Local energies for hard-core bosons on a strip of three triangles

The bonds ⟨ij⟩ are 1–2, 1–3, 2–3, 2–4, 3–4, 3–5, 4–5. N bosons, at most one to a site, have H = Σ [V nᵢnⱼ − t(bᵢ†bⱼ + bⱼ†bᵢ)]. Enclose the lowest eigenvalue E₀ for
  (a) N = 2; t = 1; V = 8
  (b) N = 2; t = 1; V = 6 on 1–2, 4–5, 8 on 2–3, 3–4 and 1 elsewhere

Bounds are rounded outwards (lower ones down, upper ones up). Percentages come from the rounded numbers as printed.

(a) No off-diagonal element is positive, so by Perron–Frobenius some ground state is nonnegative and has every symmetry. Up to the site permutation (1 5)(2 4), the amplitudes (with their weights) are ψ₁ on 11000 (2), ψ₂ on 10100 (2), ψ₃ on 10010 (2), ψ₄ on 10001 (1), ψ₅ on 01100 (2), ψ₆ on 01010 (1). The weight w counts the configurations that share an amplitude. H is symmetric for the squared norm Σ wψ², and ⟨H⟩ = Σ wψ(Hψ)/Σ wψ². On the amplitudes, H acts as
  (Hψ)₁ = 8ψ₁ − ψ₂ − ψ₃ − ψ₅
  (Hψ)₂ = −ψ₁ + 8ψ₂ − ψ₃ − ψ₄ − ψ₅
  (Hψ)₃ = −ψ₁ − ψ₂ − ψ₄ − ψ₅ − ψ₆
  (Hψ)₄ = −2ψ₂ − 2ψ₃
  (Hψ)₅ = −ψ₁ − ψ₂ − ψ₃ + 7ψ₅ − ψ₆
  (Hψ)₆ = −2ψ₃ − 2ψ₅ + 8ψ₆
The row sums are 5, 4, −5, −4, 3, 4, so E₀ ≥ −5 (Gershgorin).

For any positive ψ, the lowest level is a weighted average of the entry-by-entry ratios Hψ/ψ, as the overlap of ψ with that nonnegative ground state shows. So the least ratio is a lower bound (Barta), while ⟨H⟩ is an upper bound. ψ = (1, 1, 4, 4, 1, 1) gives Hψ = (2, −2, −8, −10, 0, −2), with ratios 2, −2, −2, −2.5, 0, −2. The least gives E₀ ≥ −5/2 = −2.5, and ⟨H⟩ = (4 − 4 − 64 − 40 − 2)/(2 + 2 + 32 + 16 + 2 + 1) = −106/55 ≤ −1.9272.

ψ = (3, 4, 15, 18, 3, 4) gives Hψ = (2, −7, −32, −38, −5, −4), with ratios of about 0.67, −1.75, −2.13, −2.11, −1.67, −1. The least gives E₀ ≥ −32/15 ≥ −2.1334, and ⟨H⟩ = (12 − 56 − 960 − 684 − 30 − 16)/(18 + 32 + 450 + 324 + 18 + 16) = −289/143 ≤ −2.0209.

ψ = (8, 14, 55, 67, 10, 13) gives Hψ = (−15, −28, −112, −138, −20, −26), with ratios of about −1.875, −2, −2.04, −2.06, −2, −2. The least gives E₀ ≥ −138/67 ≥ −2.0598, and ⟨H⟩ = (−240 − 784 − 12320 − 9246 − 400 − 338)/(128 + 392 + 6050 + 4489 + 200 + 169) = −5832/2857 ≤ −2.0413.

Hence −2.0598 ≤ E₀ ≤ −2.0413, a gap of 0.91% of the trial energy's depth below the best unsymmetrized configuration (at 0). Numerically (uncertified) E₀ ≈ −2.0414, so the lower bound has over 99% of the slack.

(b) Now
  (Hψ)₁ = 6ψ₁ − ψ₂ − ψ₃ − ψ₅
  (Hψ)₂ = −ψ₁ + ψ₂ − ψ₃ − ψ₄ − ψ₅
  (Hψ)₃ = −ψ₁ − ψ₂ − ψ₄ − ψ₅ − ψ₆
  (Hψ)₄ = −2ψ₂ − 2ψ₃
  (Hψ)₅ = −ψ₁ − ψ₂ − ψ₃ + 7ψ₅ − ψ₆
  (Hψ)₆ = −2ψ₃ − 2ψ₅ + ψ₆
The row sums are 3, −3, −5, −4, 3, −3, so E₀ ≥ −5.

ψ = (1, 2, 3, 3, 1, 2) gives Hψ = (0, −6, −9, −10, −1, −6), with ratios of about 0, −3, −3, −3.33, −1, −3. The least gives E₀ ≥ −10/3 ≥ −3.3334, and ⟨H⟩ = (−24 − 54 − 30 − 2 − 12)/(2 + 8 + 18 + 9 + 2 + 4) = −122/43 ≤ −2.8372.

ψ = (2, 6, 9, 10, 3, 6) gives Hψ = (−6, −18, −27, −30, −2, −18), with ratios of about −3, −3, −3, −3, −0.67, −3. The least gives E₀ ≥ −3, and ⟨H⟩ = (−24 − 216 − 486 − 300 − 12 − 108)/(8 + 72 + 162 + 100 + 18 + 36) = −191/66 ≤ −2.8939.

ψ = (17, 52, 78, 89, 20, 50) gives Hψ = (−48, −152, −228, −260, −57, −146), with ratios of about −2.82, −2.92, −2.92, −2.92, −2.85, −2.92. The least gives E₀ ≥ −38/13 ≥ −2.9231, and ⟨H⟩ = (−1632 − 15808 − 35568 − 23140 − 2280 − 7300)/(578 + 5408 + 12168 + 7921 + 800 + 2500) = −2.9184.

Hence −2.9231 ≤ E₀ ≤ −2.9184, a gap of 0.16% of the trial energy's depth below the best unsymmetrized configuration (at 0). Numerically E₀ ≈ −2.91844, so the lower bound has over 99% of the slack.